Counting the levels of a harmonic trap with a Gaussian dimple

In the continuum in three dimensions, H = −½∇² + V(r) (ħ = 1, unit mass), with V(r) = r²/2 − 20e^(−8r²). For E = 9, 7 and 4.5, limit the number N(ℓ) of levels below E with angular momentum ℓ, and the total Σ(2ℓ + 1)N(ℓ).

Limits and their constants are rounded outwards to the digits shown (lower ones down, upper ones up), before being turned into whole counts; bounds on q may have an extra margin. The tables' limits and the percentages come from the printed numbers.

In t = ln r, N(ℓ) counts the levels of −d²/dt² − q below −λ², where λ = ℓ + ½ and q = r²(E − V)/0.5. At E = 9, q = 18r² − r⁴ + 40r²e^(−8r²), which peaks at r ≈ 3.0 and vanishes at 4.24. As q ≤ 81.01 ≤ 9.5², only ℓ ≤ 8 can count (Hardy). Each nodal interval needs its own share of ∫q₊^p dt, where q₊ = max(q, 0) (Bargmann for p = 1, otherwise Glaser–Martin–Grosse–Thirring):
∫q₊ dt ≈ 83.500, times 1/2, gives N ≤ 41.76/λ
∫q₊² dt ≈ 4388.2, times 3/16, gives N ≤ 822.8/λ³
∫q₊⁴ dt ≈ 1.9679×10⁷, times 945/8192, gives N ≤ 2271000/λ⁷
∫√q₊ dt ≈ 15.288, times 2/π, gives N ≤ 9.74, as V is monotonic (Calogero–Cohn)
Solvable wells in t, with y ∝ r^b, give both limits. Morse's c + A(2y − y²) has ⌈(√A − √(λ² − c))/|b| − ½⌉ levels. A negative count means none. Interval arithmetic proves:
(a) Aimed at ℓ = 6, y = (r/3)² allows q ≥ −1 + 82(2y − y²), so N ≥ ⌈4.027 − √(λ² + 1)/2⌉.
(b) Aimed at ℓ = 0, y = (r/2.9)² allows q ≥ 75(2y − y²), so N ≥ ⌈3.830 − λ/2⌉.
(c) Aimed at ℓ = 6, y = (r/3)² allows q ≤ 2.01 + 79(2y − y²), so N ≤ ⌈3.945 − √(λ² − 2.01)/2⌉ for λ² > 2.01.
(d) Aimed at ℓ = 0, y = (r/3)^(3/2) allows q ≤ 82(2y − y²), so N ≤ ⌈5.537 − 2λ/3⌉.
The table has the three integral limits that depend on λ, which are to be rounded down, and the lettered ones, which are to be rounded up. Then come the range that all the limits prove, Calogero and Cohn's included, and the true N from a validated node count.
ℓ | p=1 | p=2 | p=4 | (a) | (b) | (c) | (d) | proved | N
0 | 83.6 | 6590 | 291000000 | 3.46 | 3.58 | none | 5.21 | 4–6 | 5
1 | 27.9 | 244 | 133000 | 3.12 | 3.08 | 3.71 | 4.54 | 4 | 4
2 | 16.8 | 52.7 | 3730 | 2.68 | 2.58 | 2.92 | 3.88 | 3 | 3
3 | 11.94 | 19.2 | 353 | 2.20 | 2.08 | 2.35 | 3.21 | 3 | 3
4 | 9.28 | 9.03 | 60.8 | 1.72 | 1.58 | 1.81 | 2.54 | 2 | 2
5 | 7.60 | 4.95 | 14.92 | 1.23 | 1.08 | 1.29 | 1.88 | 2 | 2
6 | 6.43 | 2.997 | 4.64 | 0.73 | 0.58 | 0.78 | 1.21 | 1 | 1
7 | 5.57 | 1.96 | 1.71 | 0.24 | 0.08 | 0.27 | 0.54 | 1 | 1
8 | 4.92 | 1.34 | 0.71 | −0.26 | −0.42 | −0.24 | −0.12 | 0 | 0
The total, 121, is bracketed by 4 + 12 + 15 + 21 + 18 + 22 + 13 + 15 = 120 and 6 + 12 + 15 + 21 + 18 + 22 + 13 + 15 = 122. For ℓ ≤ 8, Bargmann alone allows 700, and all the integrals 310. Numerically, as λ rises from ½, N drops at λ ≈ 0.72, 2.15, 4.00, 6.00 and 8.00. These have Σλ ≈ 20.87 and Σλ³ ≈ 802.3, which are 50% and 98% of their Lieb–Thirring limits, 41.76 and 822.8.

At E = 7, q = 14r² − r⁴ + 40r²e^(−8r²), which peaks at r ≈ 2.6 and vanishes at 3.74. As q ≤ 49.01 ≤ 7.5², only ℓ ≤ 6 can count. The integrals are about 51.500, 1612.4, 2635700 and 12.241, so N ≤ 25.76/λ, 302.4/λ³, 304100/λ⁷ and 7.80.
(a) Aimed at ℓ = 0, y = (r/2.6)² allows q ≥ 47(2y − y²), so N ≥ ⌈2.927 − λ/2⌉.
(b) Aimed at ℓ = 4, y = (r/2.8)² allows q ≤ 2.08 + 50(2y − y²), so N ≤ ⌈3.036 − √(λ² − 2.08)/2⌉ for λ² > 2.08.
(c) Aimed at ℓ = 0, y = (r/2.6)^(3/2) allows q ≤ 50(2y − y²), so N ≤ ⌈4.215 − 2λ/3⌉.
ℓ | p=1 | p=2 | p=4 | (a) | (b) | (c) | proved | N
0 | 51.6 | 2420 | 39000000 | 2.67 | none | 3.89 | 3–4 | 4
1 | 17.2 | 89.6 | 17800 | 2.17 | 2.83 | 3.22 | 3 | 3
2 | 10.4 | 19.4 | 499 | 1.67 | 2.02 | 2.55 | 2–3 | 2
3 | 7.36 | 7.06 | 47.3 | 1.17 | 1.45 | 1.89 | 2 | 2
4 | 5.73 | 3.32 | 8.14 | 0.67 | 0.91 | 1.22 | 1 | 1
5 | 4.69 | 1.82 | 1.998 | 0.17 | 0.39 | 0.55 | 1 | 1
6 | 3.97 | 1.11 | 0.63 | −0.33 | −0.13 | −0.11 | 0 | 0
The total, 57, is bracketed by 3 + 9 + 10 + 14 + 9 + 11 = 56 and 4 + 9 + 15 + 14 + 9 + 11 = 62.

At E = 4.5, q = 9r² − r⁴ + 40r²e^(−8r²), which peaks at r ≈ 2.1 and vanishes at 3.00. As q ≤ 20.26 ≤ 5.5², only ℓ ≤ 4 can count. The integrals are about 22.750, 281.97, 77003 and 8.4825, so N ≤ 11.38/λ, 52.87/λ³, 8883/λ⁷ and 5.41.
(a) Aimed at ℓ = 0, y = (r/2.1)² allows q ≥ −0.05 + 20(2y − y²), so N ≥ ⌈1.736 − √(λ² + 0.05)/2⌉.
(b) Aimed at ℓ = 3, y = (r/2.1)² allows q ≤ 2.36 + 18(2y − y²), so N ≤ ⌈1.622 − √(λ² − 2.36)/2⌉ for λ² > 2.36.
(c) Aimed at ℓ = 0, y = (r/2)^(3/2) allows q ≤ 0.11 + 23(2y − y²), so N ≤ ⌈2.698 − 2√(λ² − 0.11)/3⌉.
ℓ | p=1 | p=2 | p=4 | (a) | (b) | (c) | proved | N
0 | 22.8 | 423 | 1140000 | 1.46 | none | 2.45 | 2–3 | 2
1 | 7.59 | 15.7 | 520 | 0.97 | none | 1.73 | 1–2 | 2
2 | 4.56 | 3.39 | 14.6 | 0.48 | 0.64 | 1.05 | 1 | 1
3 | 3.26 | 1.24 | 1.39 | −0.02 | 0.05 | 0.38 | 0–1 | 1
4 | 2.53 | 0.59 | 0.24 | −0.52 | −0.49 | −0.29 | 0 | 0
The total, 20, is bracketed by 2 + 3 + 5 = 10 and 3 + 6 + 5 + 7 = 21.

Where the rounded working above lands on a short decimal, the bound is taken one unit further out, to allow for the digits not shown.